Barta and Temple with polynomials for a Coulomb-plus-linear potential in a disc

(a) A particle in the unit disc, with ψ = 0 on the boundary, has H = −∇² + V with V = 30r − 1/r (ħ²/2m = 1). E₀ is its lowest energy with angular momentum ℓ = 1. Enclose E₀.
(b) As in (a), with V = 30r − 4/r.

Bounds are rounded outwards (lower ones down, upper ones up), the second level without V is rounded down, and energy variances are rounded up. Gaps and percentages come from the rounded numbers as printed.

(a) Writing ψ = re^(iθ)f(r) makes f a radial function in 4 dimensions, with ∇²f = f″ + 3f′/r and weight r³.

If f > 0 inside, Barta's inequality gives E₀ ≥ inf U, where U = Hf/f.

For f = (1 − r)(1 − 3r/5) = 1 − 8r/5 + 3r²/5, Hf = 19/(5r) − 16/5 + 147r/5 − 48r² + 18r³, and
  r(5 − 3r)(U − 123/5) = 19 − 120r + 1119r²/5 − 90r³ = (r − 1/3)²(819/5 − 90r) + (4/5)(1 − r) ≥ 0
so E₀ ≥ 123/5 = 24.6.

For f = (1 − r)(1 − 5r/4 + r²/2) = 1 − 9r/4 + 7r²/4 − r³/2, Hf = 23/(4r) − 47/4 + 143r/4 − 67r² + 105r³/2 − 15r⁴, and
  r(1 − r)(4 − 5r + 2r²)(U − 129/5) = 23 − 751r/5 + 1876r²/5 − 2243r³/5 + 1308r⁴/5 − 60r⁵ = (r − 1/2)²[(1 − r)[60(r − 59/50)² + 857/125] + 3/2] + (9/10)(r − 1/6)² ≥ 0
so E₀ ≥ 129/5 = 25.8.

Without V the second level of this sector is j² > 49, with j the second zero of the Bessel function of order 1. As for hydrogen, −(1/20)∇² − 1/r ≥ −(1/3)²/(1/20) = −20/9, which leaves 19/20 of the kinetic energy. As
  V + 1/r = 30r ≥ 0
H's second level is E₁ ≥ 931/20 − 20/9 > 44 = ρ. If E₁ ≥ ρ, then (H − E₀)(H − ρ) ≥ 0, so a state of mean energy η < ρ and variance σ² gives Temple's bounds η − σ²/(ρ − η) ≤ E₀ ≤ η.

For f = 1 − r − r²/2 + r³/2, (H − 29)f = 2/r − 24 + 52r − 16r² − 59r³/2 + 15r⁴. Averaging over the normalized measure, ⟨rⁿ⟩ = 4/(n + 4). Then
  ‖f‖² = ⟨1 − 2r + 2r³ − 3r⁴/4 − r⁵/2 + r⁶/4⟩ = 1 − 8/5 + 8/7 − 3/8 − 2/9 + 1/10 = 23/504
  (f, (H − 29)f) = ⟨2/r − 26 + 75r − 55r² − 103r³/2 + 157r⁴/2 − 33r⁵/4 − 89r⁶/4 + 15r⁷/2⟩ = 8/3 − 26 + 60 − 110/3 − 206/7 + 157/4 − 11/3 − 89/10 + 30/11 = −83/4620
  ‖(H − 29)f‖² = ⟨4/r² − 96/r + 784 − 2560r + 3354r² − 188r³ − 3532r⁴ + 2504r⁵ + 1561r⁶/4 − 885r⁷ + 225r⁸⟩ = 8 − 128 + 784 − 2048 + 2236 − 752/7 − 1766 + 10016/9 + 1561/10 − 3540/11 + 75 = 5143/6930
so η = 29 + (−83/4620)/(23/504) = 36187/1265 and σ² = (5143/6930)/(23/504) − (498/1265)² < 16.2. Thus E₀ ≥ 36187/1265 − 16.2/(44 − 36187/1265) > 27.55.

So 27.55 ≤ E₀ ≤ 28.61, a gap of 6.8% of the kinetic energy (15.7). Numerically (uncertified) E₀ ≈ 28.182. On the same scale the lower bounds 24.60, 25.80 and 27.55 miss it by 23%, 15% and 4.0%, and the upper by 2.7%.

(b) For f = (1 − r)(1 − 3r/5) = 1 − 8r/5 + 3r²/5, Hf = 4/(5r) + 8/5 + 138r/5 − 48r² + 18r³, and
  r(5 − 3r)(U − 25/2) = 4 − 101r/2 + 375r²/2 − 90r³ = (r − 1/6)²(144 − 90r) + 27r²/2 ≥ 0
so E₀ ≥ 25/2 = 12.5.

For f = (1 − r)(1 − 3r/2 + 2r²/3) = 1 − 5r/2 + 13r²/6 − 2r³/3, Hf = 7/(2r) − 22/3 + 94r/3 − 217r²/3 + 65r³ − 20r⁴, and
  r(1 − r)(6 − 9r + 4r²)(U − 98/5) = 21 − 808r/5 + 482r² − 3444r³/5 + 2342r⁴/5 − 120r⁵ = (r − 4/5)²[(r − 2/5)²(822/5 − 120r) + 16(r − 3/5)² + 6/775 + 4r/25] + (5488/3875)(r − 81/140)² ≥ 0
so E₀ ≥ 98/5 = 19.6.

As for hydrogen, −(1/5)∇² − 4/r ≥ −(4/3)²/(1/5) = −80/9, which leaves 4/5 of the kinetic energy. As
  V + 4/r = 30r ≥ 0
H's second level is E₁ ≥ 196/5 − 80/9 > 30 = ρ.

For f = 1 − 5r/3 + 2r²/3, (H − 21)f = 1/r − 59/3 + 187r/3 − 64r² + 20r³. Averaging over the normalized measure, ⟨rⁿ⟩ = 4/(n + 4). Then
  ‖f‖² = ⟨1 − 10r/3 + 37r²/9 − 20r³/9 + 4r⁴/9⟩ = 1 − 8/3 + 74/27 − 80/63 + 2/9 = 5/189
  (f, (H − 21)f) = ⟨1/r − 64/3 + 862r/9 − 181r² + 1514r³/9 − 76r⁴ + 40r⁵/3⟩ = 4/3 − 64/3 + 3448/45 − 362/3 + 6056/63 − 38 + 160/27 = 8/945
  ‖(H − 21)f‖² = ⟨1/r² − 118/(3r) + 4603/9 − 23218r/9 + 57985r²/9 − 26296r³/3 + 19768r⁴/3 − 2560r⁵ + 400r⁶⟩ = 2 − 472/9 + 4603/9 − 92872/45 + 115970/27 − 105184/21 + 9884/3 − 10240/9 + 160 = 463/945
so η = 21 + (8/945)/(5/189) = 533/25 and σ² = (463/945)/(5/189) − (8/25)² = 11511/625. Thus E₀ ≥ 533/25 − (11511/625)/(30 − 533/25) = 4166/217 > 19.19.

So 19.60 ≤ E₀ ≤ 21.32, a gap of 10% of the kinetic energy (17.2). Numerically (uncertified) E₀ ≈ 20.786. On the same scale the lower bounds 12.50, 19.60 and 19.19 miss it by 48%, 6.9% and 9.3%, and the upper by 3.1%.